Bounds on the spin states of a linear trimer of e_g ions with eight electrons

The cluster has six orbitals and eight electrons, with model parameters in eV:
- ions A, B and C: orbitals z² and x²−y² at ε = 0; U = 2, J = 0.3
Each atom has Σ εᵢnᵢ + U Σ nᵢ↑nᵢ↓, plus Kanamori's (U − 5J/2)nᵢnⱼ − 2J Sᵢ·Sⱼ + J(c†ᵢ↑c†ᵢ↓cⱼ↓cⱼ↑ + h.c.) for each pair of its orbitals. The hopping −t Σσ (c†ᵢσ cⱼσ + h.c.) has t = 0.2 for A(z²)–B(z²) and B(z²)–C(z²); t = 0.05 for A(x²−y²)–B(x²−y²) and B(x²−y²)–C(x²−y²).

E(S) is this finite model's lowest energy with total spin S, measured from 10.1 eV, the rounded minimum without hopping. Which spin is lowest, and how much of the Hilbert space does a proof need?

Bounds are rounded outwards (lower ones down, upper ones up). Unless stated otherwise, differences and percentages come from the printed numbers, and those marked ≤ are rounded up.

Write n(s) for an atom with n electrons and spin s. The atomic multiplets used below are
- A, B and C: 1(1/2) at 0; 2(1) at 1.1; 2(0) at 1.7 and 2.3; 3(1/2) at 4.5; 4(0) at 9

Sort the states of spin S into classes by the multiplet on each atom, merging classes that differ by a symmetry of the bond pattern. If a state's parts have lengths xₖ, then ⟨H⟩ ≥ Σ fₖxₖ² − 2Σ τₖₗxₖxₗ, where fₖ is class k's atomic energy and τₖₗ, for l < k, is the norm of the hopping between two classes. So this comparison matrix's lowest eigenvalue bounds E(S) from below. H also conserves the parity of the electron count in each of {A(z²), B(z²), C(z²)} and {A(x²−y²), B(x²−y²), C(x²−y²)}, so each parity sector can have its own matrix, and E(S) is at least the least of their bounds. Numerically a lowest state lies in (even, even) for S = 0 and 1 and (odd, odd) for S = 2. There the matrix has 20 classes for S = 0, 14 classes for S = 1 and two classes for S = 2, of which the table lists the main ones.

class | A B C | f | τ to earlier rows, S = 0 | τ to earlier rows, S = 1 | τ to earlier rows, S = 2 | x² at the bound, S = 2 | true weight
1 | 3(1/2) 2(1) 3(1/2) | 0 | – | – | – | 0.500 | 0.500
2 | 3(1/2) 3(1/2) 2(1) | 0 | 0.103 to 1 | 0.202 to 1 | 0.283 to 1 | 0.500 | 0.500
3 | 3(1/2) 2(0) 3(1/2) | 0.6 | 0.252 to 2 | 0.252 to 2 | no such state | – | –
4 | 3(1/2) 3(1/2) 2(0) | 0.6 | 0.252 to 1, 0.177 to 3 | 0.206 to 1, 0.177 to 3 | no such state | – | –
5 | 2(1) 4(0) 2(1) | 1.1 | 0.292 to 2 | 0.292 to 2 | no such state | – | –
6 | 4(0) 2(1) 2(1) | 1.1 | 0.206 to 2 | 0.206 to 2 | no such state | – | –
7 | 3(1/2) 2(0) 3(1/2) | 1.2 | 0.245 to 2, 0.146 to 4 | 0.245 to 2, 0.146 to 4 | no such state | – | –
8 | 3(1/2) 3(1/2) 2(0) | 1.2 | 0.179 to 1, 0.146 to 3, 0.141 to 7 | 0.174 to 1, 0.146 to 3, 0.141 to 7 | no such state | – | –
9 | 2(1) 4(0) 2(0) | 1.7 | no such state | 0.206 to 2, 0.206 to 4 | no such state | – | –
10 | 4(0) 2(0) 2(1) | 1.7 | no such state | 0.206 to 2 | no such state | – | –
11 | 2(0) 4(0) 2(0) | 2.3 | 0.292 to 4 | no such state | no such state | – | –
12 | 4(0) 2(0) 2(0) | 2.3 | 0.206 to 4 | no such state | no such state | – | –
13 | 3(1/2) 4(0) 1(1/2) | 3.4 | 0.245 to 2, 0.146 to 4, 0.141 to 8 | 0.245 to 2, 0.146 to 4, 0.141 to 8 | no such state | – | –
14 | 4(0) 1(1/2) 3(1/2) | 3.4 | 0.252 to 1, 0.206 to 3, 0.252 to 6, 0.200 to 7, 0.177 to 12 | 0.246 to 1, 0.206 to 3, 0.206 to 6, 0.200 to 7, 0.146 to 10 | no such state | – | –

With their entries unrounded, the whole matrices' lowest eigenvalues are at least −0.3378, −0.4266 and −0.2829. Next, keep all states below a cut in f. Alone they give an upper bound. Keeping their coupling to the rest, whose own block is replaced by floors from its comparison matrix, gives a lower bound. For S = 2 the cuts keep 12, 15 and 15 of 15 states. The last row is a verified diagonalization, and the others took 0.3 s in all.

method | E(0) | E(1) | E(2)
classes by charge alone | ≥ −0.525 | ≥ −0.510 | ≥ −0.331
classes by multiplet | ≥ −0.385 | ≥ −0.487 | ≥ −0.331
classes by multiplet and parity | ≥ −0.338 | ≥ −0.427 | ≥ −0.283
cut at 1 eV | [−0.288, −0.188] | [−0.296, −0.257] | [−0.283, −0.282]
cut at 3 eV | [−0.253, −0.231] | [−0.269, −0.259] | [−0.283, −0.282]
cut at 6 eV | [−0.251, −0.250] | [−0.269, −0.268] | [−0.283, −0.282]
all states | [−0.2509, −0.2508] | [−0.2689, −0.2688] | [−0.2829, −0.2828]

For S = 2 the multiplet bound in the sector shown is tight to 10⁻⁶ eV before rounding. The ground state is a quintet, and the triplet is 13.9 to 14.1 meV higher. Given its upper bound, the rows down to the cut at 3 eV already exclude the other spins shown. Comparing the bounds by multiplet and parity with each other would wrongly favour S = 1.

With every hopping scaled, the bound by multiplet and parity and a numerical eigenvector give these brackets.

factor | E(0) | E(1) | E(2) | width/|E(2)|
0.25 | [−0.0467, −0.0389] | [−0.074, −0.062] | [−0.07072, −0.07071] | ≤0.02%
0.5 | [−0.118, −0.088] | [−0.170, −0.126] | [−0.14143, −0.14142] | ≤0.01%
1.5 | [−0.639, −0.464] | [−0.757, −0.465] | [−0.42427, −0.42426] | ≤0.01%
2 | [−0.986, −0.708] | [−1.122, −0.697] | [−0.590, −0.565] | 4.4%